Envelope bounds from Coulomb and oscillator tangents

(a) A particle in three dimensions has H = −∇² + V with V = r² + ln r − 4/√(r² + 16) (ħ²/2m = 1). E(n, ℓ) is the level with n radial nodes and angular momentum ℓ. Enclose E(0, 0), E(0, 2) and E(2, 1).
(b) As in (a), with V = 4r² + ln r − 4/√(r² + 16).
(c) As in (a), with V = 8r² + ln r − 4/√(r² + 16).

Bounds are rounded outwards (lower ones down, upper ones up). Percentage gaps come from the rounded numbers as printed.

(a) Here V′ = 2r + 1/r + 4r/(r² + 16)^(3/2), and
  (r²V′)′ = 1 + 192r²/(r² + 16)^(5/2) + 6r² ≥ 0
  (V′/r)′ = −2/r³ − 12r/(r² + 16)^(5/2) ≤ 0
So V is convex in −1/r and concave in r². It lies above each tangent A − Z/r, with levels A − Z²/(2n + 2ℓ + 2)², and below each tangent B + ω²r², with levels B + ω(4n + 2ℓ + 3).

E(0, 0). The best Coulomb contact solves r³V′ = 2, near r = 0.879. At r = 5/6, Z = r²V′ = 215/108 + 500√601/361201 and A = V + rV′ = 37/12 − 13824√601/361201 + ln(5/6), so E ≥ 37/12 − 13824√601/361201 + ln(5/6) − (215/216 + 250√601/361201)² > 0.93. For the oscillator r³V′ = 9/2 near 1.12. At r = 5/4, ω² = V′/(2r) = 33/25 + 128√281/78961 and B = V − rV′/2 = −1/2 − 4696√281/78961 + ln(5/4), so E ≤ −1/2 − 4696√281/78961 + ln(5/4) + 3√(33/25 + 128√281/78961) < 2.21.

E(0, 2). The best Coulomb contact solves r³V′ = 18, near r = 1.65. At r = 5/3, Z = r²V′ = 661615/59319 and A = V + rV′ = 56332/6591 + ln(5/3), so E ≥ 56332/6591 + ln(5/3) − (661615/355914)² > 5.60. For the oscillator r³V′ = 49/2 near 1.80. At r = 7/4, ω² = V′/(2r) = 57/49 + 128√305/93025 and B = V − rV′/2 = −1/2 − 5272√305/93025 + ln(7/4), so E ≤ −1/2 − 5272√305/93025 + ln(7/4) + 7√(57/49 + 128√305/93025) < 6.70.

E(2, 1). The best Coulomb contact solves r³V′ = 32, near r = 1.93. At r = 2, Z = r²V′ = 18 + 4√5/25 and A = V + rV′ = 13 − 8√5/25 + ln 2, so E ≥ 13 − 8√5/25 + ln 2 − (9/4 + √5/50)² > 7.71. For the oscillator r³V′ = 169/2 near 2.49. At r = 5/2, ω² = V′/(2r) = 27/25 + 16√89/7921 and B = V − rV′/2 = −1/2 − 812√89/7921 + ln(5/2), so E ≤ −1/2 − 812√89/7921 + ln(5/2) + 13√(27/25 + 16√89/7921) < 13.08.

The bounds, and their gap as a share of the state's kinetic energy, are
level | lower | upper | numerical (uncertified) | kinetic energy (uncertified) | gap
E(0, 0) | 0.93 | 2.21 | 2.007 | 1.79 | 72%
E(0, 2) | 5.60 | 6.70 | 6.618 | 3.80 | 29%
E(2, 1) | 7.71 | 13.08 | 12.824 | 6.81 | 79%

(b) Here V′ = 8r + 1/r + 4r/(r² + 16)^(3/2), and
  (r²V′)′ = 1 + 192r²/(r² + 16)^(5/2) + 24r² ≥ 0
  (V′/r)′ = −2/r³ − 12r/(r² + 16)^(5/2) ≤ 0
So V is convex in −1/r and concave in r².

E(0, 0). The best Coulomb contact solves r³V′ = 2, near r = 0.663. At r = 2/3, Z = r²V′ = 82/27 + 4√37/1369 and A = V + rV′ = 19/3 − 216√37/1369 + ln(2/3), so E ≥ 19/3 − 216√37/1369 + ln(2/3) − (41/27 + 2√37/1369)² > 2.6. For the oscillator r³V′ = 9/2 near 0.829. At r = 3/4, ω² = V′/(2r) = 44/9 + 128√265/70225 and B = V − rV′/2 = −1/2 − 4312√265/70225 + ln(3/4), so E ≤ −1/2 − 4312√265/70225 + ln(3/4) + 3√(44/9 + 128√265/70225) < 4.9.

E(0, 2). The best Coulomb contact solves r³V′ = 18, near r = 1.20. At r = 6/5, Z = r²V′ = 1878/125 + 108√109/11881 and A = V + rV′ = 457/25 − 1000√109/11881 + ln(6/5), so E ≥ 457/25 − 1000√109/11881 + ln(6/5) − (313/125 + 18√109/11881)² > 11.2. For the oscillator r³V′ = 49/2 near 1.30. At r = 4/3, ω² = V′/(2r) = 137/32 + 27√10/3200 and B = V − rV′/2 = −1/2 − 63√10/200 + ln(4/3), so E ≤ −1/2 − 63√10/200 + ln(4/3) + 7√(137/32 + 27√10/3200) < 13.4.

E(2, 1). The best Coulomb contact solves r³V′ = 32, near r = 1.39. At r = 4/3, Z = r²V′ = 548/27 + √10/25 and A = V + rV′ = 67/3 − 27√10/100 + ln(4/3), so E ≥ 67/3 − 27√10/100 + ln(4/3) − (137/54 + √10/200)² > 15.2. For the oscillator r³V′ = 169/2 near 1.78. At r = 2, ω² = V′/(2r) = 33/8 + √5/100 and B = V − rV′/2 = −1/2 − 11√5/25 + ln 2, so E ≤ −1/2 − 11√5/25 + ln 2 + 13√(33/8 + √5/100) < 25.7.

The bounds, and their gap as a share of the state's kinetic energy, are
level | lower | upper | numerical (uncertified) | kinetic energy (uncertified) | gap
E(0, 0) | 2.6 | 4.9 | 4.67 | 3.27 | 70%
E(0, 2) | 11.2 | 13.4 | 13.24 | 7.28 | 30%
E(2, 1) | 15.2 | 25.7 | 25.43 | 13.3 | 79%

(c) Here V′ = 16r + 1/r + 4r/(r² + 16)^(3/2), and
  (r²V′)′ = 1 + 192r²/(r² + 16)^(5/2) + 48r² ≥ 0
  (V′/r)′ = −2/r³ − 12r/(r² + 16)^(5/2) ≤ 0
So V is convex in −1/r and concave in r².

E(0, 0). The best Coulomb contact solves r³V′ = 2, near r = 0.568. At r = 3/5, Z = r²V′ = 507/125 + 108√409/167281 and A = V + rV′ = 241/25 − 8000√409/167281 + ln(3/5), so E ≥ 241/25 − 8000√409/167281 + ln(3/5) − (507/250 + 54√409/167281)² > 4.0. For the oscillator r³V′ = 9/2 near 0.706. At r = 2/3, ω² = V′/(2r) = 73/8 + 27√37/5476 and B = V − rV′/2 = −1/2 − 225√37/1369 + ln(2/3), so E ≤ −1/2 − 225√37/1369 + ln(2/3) + 3√(73/8 + 27√37/5476) < 7.2.

E(0, 2). The best Coulomb contact solves r³V′ = 18, near r = 1.01. At r = 1, Z = r²V′ = 17 + 4√17/289 and A = V + rV′ = 25 − 64√17/289, so E ≥ 25 − 64√17/289 − (17/6 + 2√17/867)² > 16.0. For the oscillator r³V′ = 49/2 near 1.10. At r = 7/6, ω² = V′/(2r) = 6427418/765625 and B = V − rV′/2 = ln(7/6) − 46801/31250, so E ≤ ln(7/6) − 46801/31250 + 7√(6427418/765625) < 19.0.

E(2, 1). The best Coulomb contact solves r³V′ = 32, near r = 1.18. At r = 5/4, Z = r²V′ = 65/2 + 500√281/78961 and A = V + rV′ = 77/2 − 4096√281/78961 + ln(5/4), so E ≥ 77/2 − 4096√281/78961 + ln(5/4) − (65/16 + 125√281/157922)² > 21.2. For the oscillator r³V′ = 169/2 near 1.50. At r = 3/2, ω² = V′/(2r) = 74/9 + 16√73/5329 and B = V − rV′/2 = −1/2 − 620√73/5329 + ln(3/2), so E ≤ −1/2 − 620√73/5329 + ln(3/2) + 13√(74/9 + 16√73/5329) < 36.3.

The bounds, and their gap as a share of the state's kinetic energy, are
level | lower | upper | numerical (uncertified) | kinetic energy (uncertified) | gap
E(0, 0) | 4.0 | 7.2 | 6.98 | 4.51 | 71%
E(0, 2) | 16.0 | 19.0 | 18.86 | 10.2 | 29%
E(2, 1) | 21.2 | 36.3 | 36.00 | 18.7 | 81%